A conformal image of the disc, of degree 7 and with twofold symmetry

The region is the image of |z| < 1 under f = z − 2z⁵/25 + 2z⁷/35. Bound the lowest eigenvalue λ of the continuum −∇² with a hard wall.

Bounds are rounded outwards (lower ones down, upper ones up). Gaps and percentages come from the printed bounds.

Here f′ = 1 − 2z⁴/5 + 2z⁶/5, and 2/5 + 2/5 ≤ 1, so Re f′ > 0 and f is one-to-one. Pulled back to the disc, with z = r exp(iθ), the problem is −∇²ψ = λ|f′|²ψ. The area is π(1 + 4/125 + 4/175) ≤ 1.05486π, so with j = 2.4048255…, Faber–Krahn gives λ ≥ j²/1.05486 ≥ 5.482. The trial state 1 − r² gives λ ≤ 1/(1/6 + 2/2625 + 1/3150) ≤ 5.962. The torsion function solves −∇²w₁ = |f′|² term by term:

source | term of w₁ | ∫source×w₁/π
1 | (1 − r²)/4 | 667/5250
4r⁸/25 | (1 − r¹⁰)/625 | 0.00137
4r¹²/25 | (1 − r¹⁴)/1225 | 0.00074
−8r¹⁰/25 × cos 2θ | −2(r² − r¹²)/875 × cos 2θ | 0.00002
−4r⁴/5 × cos 4θ | −(r⁴ − r⁶)/25 × cos 4θ | 1/1875
4r⁶/5 × cos 6θ | (r⁶ − r⁸)/35 × cos 6θ | 1/4900

The last column adds up to m₁ ≤ 0.12992. The disc with the same torsional rigidity πm₁ has a lower level (Kohler-Jobin), so λ ≥ j²/√(8m₁) ≥ 5.6726. Iterate −∇²wₙ₊₁ = |f′|²wₙ exactly, with mₙ = ∫|f′|²wₙ/π and m₀ = area/π. Then wₙ has the energy m₂ₙ₋₁/m₂ₙ, an upper bound, and the variance m₂ₙ₋₂/m₂ₙ − (m₂ₙ₋₁/m₂ₙ)². From below, Payne–Rayner's (∫ψ)² ≥ (4π/λ)∫ψ² gives λ²ⁿ⁺¹ ≥ 4/m₂ₙ, and Temple can use λ₂ ≥ 10.9, twice Faber–Krahn's bound (Krahn–Szegő).

n | m₂ₙ₋₁ | m₂ₙ | variance | Payne–Rayner | Temple | upper | Temple's gap/upper | time so far
1 | 0.1299198 | 0.02167405 | 12.74 | 5.6934 | 3.397 | 5.995 | 43% | 2 ms
2 | 0.003741414 | 0.0006495433 | 0.19 | 5.7265 | 5.723 | 5.7601 | 0.64% | 10 ms
3 | 0.0001128857 | 1.962265×10⁻⁵ | 0.0067 | 5.7341 | 5.7515 | 5.7529 | 0.024% | 50 ms

The best mixtures of the first two, three and four iterates put λ in [5.736, 5.754], [5.752500, 5.752546] and [5.752543, 5.752544]. Against the last upper bound, Faber–Krahn is 4.7% too low, and Kohler-Jobin 1.4%.